Frustration among eleven commuting Pauli strings on five qubits

Each site has a spin ½ with Pauli matrices X, Y, Z, and a string is a product of these. Using the relations among its commuting terms, find the lowest eigenvalue E₀ of
  (a) H = Y₁Y₂ + Y₄Y₅ + Z₁Z₂Z₃ − Y₁X₃Y₄ − Y₂X₃Y₄ + Y₂X₃Y₅ − Z₃X₄X₅ − X₁Z₂Y₃Y₄ − X₁X₂Z₄Z₅ + Z₁Z₂Z₄Z₅ − Y₂Y₃X₄Z₅
  (b) H = 3Y₁Y₂ − 5Y₄Y₅ − 5Z₁X₂Z₃ + 5X₁Z₂Z₃ − 2Y₁Y₃Y₅ − 2Y₂Y₃Y₄ − 3Y₂Y₃Y₅ + 2X₁X₂X₃Y₅ − 2Y₁X₃Z₄X₅ + 5Y₂X₃Z₄X₅ − 4Y₂X₃X₄Z₅
  (c) H = −Y₁X₂ + 2Y₄Y₅ + Z₁Z₂Z₃ + X₁Y₂Z₃ + 3Y₁Y₃Y₄ − 2Y₁Y₃Y₅ − 3X₂Y₃Y₄ + 2X₂Y₃Y₅ − Z₃Z₄Z₅ − 2Z₃X₄X₅ + Y₁X₃Z₄X₅
  (d) H = −Y₁X₂ + Y₄X₅ − 2X₁Y₂X₃ − 3Z₁Z₂X₃ + X₂Z₃Y₄ + 2X₂Z₃X₅ + 3X₃Z₄Y₅ − 2X₃X₄Z₅ − 2X₁Z₂Y₃Y₄ + 2Z₁Y₂Y₃Y₄ + 3X₁Y₂X₄Z₅

(a) Give each string the sign that H favours: g₁ = −Y₁Y₂, g₂ = −Y₄Y₅, g₃ = −Z₁Z₂Z₃, g₄ = Y₁X₃Y₄, g₅ = Y₂X₃Y₄, g₆ = −Y₂X₃Y₅, g₇ = Z₃X₄X₅, g₈ = X₁Z₂Y₃Y₄, g₉ = X₁X₂Z₄Z₅, g₁₀ = −Z₁Z₂Z₄Z₅, g₁₁ = Y₂Y₃X₄Z₅. With the projectors uₖ = (1 − gₖ)/2,
  H = −11 + 2u₁ + 2u₂ + 2u₃ + 2u₄ + 2u₅ + 2u₆ + 2u₇ + 2u₈ + 2u₉ + 2u₁₀ + 2u₁₁.

Where a product is −1, at least one factor is −1. Among the frustrated products are
  g₁g₄g₅ = (−Y₂X₃Y₄)(Y₂X₃Y₄) = −1, so u₁ + u₄ + u₅ ≥ 1
  g₈g₉g₁₁ = (−Y₂Y₃X₄Z₅)(Y₂Y₃X₄Z₅) = −1, so u₈ + u₉ + u₁₁ ≥ 1
With weights 2 and 2 they add up to 2u₁ + 2u₄ + 2u₅ + 2u₈ + 2u₉ + 2u₁₁ ≥ 4. No coefficient exceeds H's, so E₀ ≥ −11 + 4 = −7.

The strings g₁, g₂, g₃, g₄ and g₇ are independent, so some state has g₁ = g₂ = g₃ = g₇ = 1, g₄ = −1. In it
  g₅ = −g₁g₄ = 1
  g₆ = −g₁g₂g₄ = 1
  g₈ = −g₃g₄ = 1
  g₉ = −g₁g₂g₃g₇ = −1
  g₁₀ = g₂g₃g₇ = 1
  g₁₁ = −g₁g₂g₄g₇ = 1
It pays for g₄ and g₉, and has energy −11 + 2 + 2 = −7. The bounds meet, so E₀ = −7.

(b) Let g₁ = −Y₁Y₂, g₂ = Y₄Y₅, g₃ = Z₁X₂Z₃, g₄ = −X₁Z₂Z₃, g₅ = Y₁Y₃Y₅, g₆ = Y₂Y₃Y₄, g₇ = Y₂Y₃Y₅, g₈ = −X₁X₂X₃Y₅, g₉ = Y₁X₃Z₄X₅, g₁₀ = −Y₂X₃Z₄X₅, g₁₁ = Y₂X₃X₄Z₅. Then
  H = −38 + 6u₁ + 10u₂ + 10u₃ + 10u₄ + 4u₅ + 4u₆ + 6u₇ + 4u₈ + 4u₉ + 10u₁₀ + 8u₁₁.

Among the frustrated products are
  g₁g₅g₇ = (−Y₂Y₃Y₅)(Y₂Y₃Y₅) = −1, so u₁ + u₅ + u₇ ≥ 1
  g₂g₁₀g₁₁ = (−Y₂X₃X₄Z₅)(Y₂X₃X₄Z₅) = −1, so u₂ + u₁₀ + u₁₁ ≥ 1
  g₄g₇g₈ = (X₁X₂X₃Y₅)(−X₁X₂X₃Y₅) = −1, so u₄ + u₇ + u₈ ≥ 1
  g₁g₂g₅g₆ = (−Y₁Y₂Y₄Y₅)(Y₁Y₃Y₅)(Y₂Y₃Y₄) = (−Y₂Y₃Y₄)(Y₂Y₃Y₄) = −1, so u₁ + u₂ + u₅ + u₆ ≥ 1
With weights 2, 8, 4 and 2 they add up to 4u₁ + 10u₂ + 4u₄ + 4u₅ + 2u₆ + 6u₇ + 4u₈ + 8u₁₀ + 8u₁₁ ≥ 16, so E₀ ≥ −38 + 16 = −22.

The strings g₁, g₂, g₃, g₅ and g₉ are independent, so some state has g₁ = g₂ = g₃ = g₉ = 1, g₅ = −1. In it
  g₄ = g₁g₃ = 1
  g₆ = −g₁g₂g₅ = 1
  g₇ = −g₁g₅ = 1
  g₈ = g₃g₅ = −1
  g₁₀ = g₁g₉ = 1
  g₁₁ = −g₁g₂g₉ = −1
It pays for g₅, g₈ and g₁₁, and has energy −38 + 4 + 4 + 8 = −22. The bounds meet, so E₀ = −22.

(c) Let g₁ = Y₁X₂, g₂ = −Y₄Y₅, g₃ = −Z₁Z₂Z₃, g₄ = −X₁Y₂Z₃, g₅ = −Y₁Y₃Y₄, g₆ = Y₁Y₃Y₅, g₇ = X₂Y₃Y₄, g₈ = −X₂Y₃Y₅, g₉ = Z₃Z₄Z₅, g₁₀ = Z₃X₄X₅, g₁₁ = −Y₁X₃Z₄X₅. Then
  H = −19 + 2u₁ + 4u₂ + 2u₃ + 2u₄ + 6u₅ + 4u₆ + 6u₇ + 4u₈ + 2u₉ + 4u₁₀ + 2u₁₁.

Among the frustrated products are
  g₁g₅g₇ = (−X₂Y₃Y₄)(X₂Y₃Y₄) = −1, so u₁ + u₅ + u₇ ≥ 1
  g₃g₄g₆g₈ = (Y₁X₂)(Y₁Y₃Y₅)(−X₂Y₃Y₅) = (X₂Y₃Y₅)(−X₂Y₃Y₅) = −1, so u₃ + u₄ + u₆ + u₈ ≥ 1
With weights 2 and 2 they add up to 2u₁ + 2u₃ + 2u₄ + 2u₅ + 2u₆ + 2u₇ + 2u₈ ≥ 4, so E₀ ≥ −19 + 4 = −15.

The strings g₁, g₂, g₃, g₅ and g₉ are independent, so some state has g₁ = −1, g₂ = g₃ = g₅ = g₉ = 1. In it
  g₄ = g₁g₃ = −1
  g₆ = g₂g₅ = 1
  g₇ = −g₁g₅ = 1
  g₈ = −g₁g₂g₅ = 1
  g₁₀ = g₂g₉ = 1
  g₁₁ = g₂g₅g₉ = 1
It pays for g₁ and g₄, and has energy −19 + 2 + 2 = −15. The bounds meet, so E₀ = −15.

(d) Let g₁ = Y₁X₂, g₂ = −Y₄X₅, g₃ = X₁Y₂X₃, g₄ = Z₁Z₂X₃, g₅ = −X₂Z₃Y₄, g₆ = −X₂Z₃X₅, g₇ = −X₃Z₄Y₅, g₈ = X₃X₄Z₅, g₉ = X₁Z₂Y₃Y₄, g₁₀ = −Z₁Y₂Y₃Y₄, g₁₁ = −X₁Y₂X₄Z₅. Then
  H = −22 + 2u₁ + 2u₂ + 4u₃ + 6u₄ + 2u₅ + 4u₆ + 6u₇ + 4u₈ + 4u₉ + 4u₁₀ + 6u₁₁.

Among the frustrated products are
  g₂g₅g₆ = (X₂Z₃X₅)(−X₂Z₃X₅) = −1, so u₂ + u₅ + u₆ ≥ 1
  g₃g₈g₁₁ = (X₁Y₂X₄Z₅)(−X₁Y₂X₄Z₅) = −1, so u₃ + u₈ + u₁₁ ≥ 1
  g₆g₇g₉g₁₁ = (−X₂Y₃Z₄Z₅)(X₁Z₂Y₃Y₄)(−X₁Y₂X₄Z₅) = (X₁Y₂X₄Z₅)(−X₁Y₂X₄Z₅) = −1, so u₆ + u₇ + u₉ + u₁₁ ≥ 1
With weights 2, 4 and 2 they add up to 2u₂ + 4u₃ + 2u₅ + 4u₆ + 2u₇ + 4u₈ + 2u₉ + 6u₁₁ ≥ 8, so E₀ ≥ −22 + 8 = −14.

The strings g₁, g₂, g₃, g₅ and g₇ are independent, so some state has g₁ = g₂ = g₃ = g₅ = g₇ = 1. In it
  g₄ = g₁g₃ = 1
  g₆ = −g₂g₅ = −1
  g₈ = −g₂g₇ = −1
  g₉ = g₃g₅ = 1
  g₁₀ = g₁g₃g₅ = 1
  g₁₁ = g₂g₃g₇ = 1
It pays for g₆ and g₈, and has energy −22 + 4 + 4 = −14. The bounds meet, so E₀ = −14.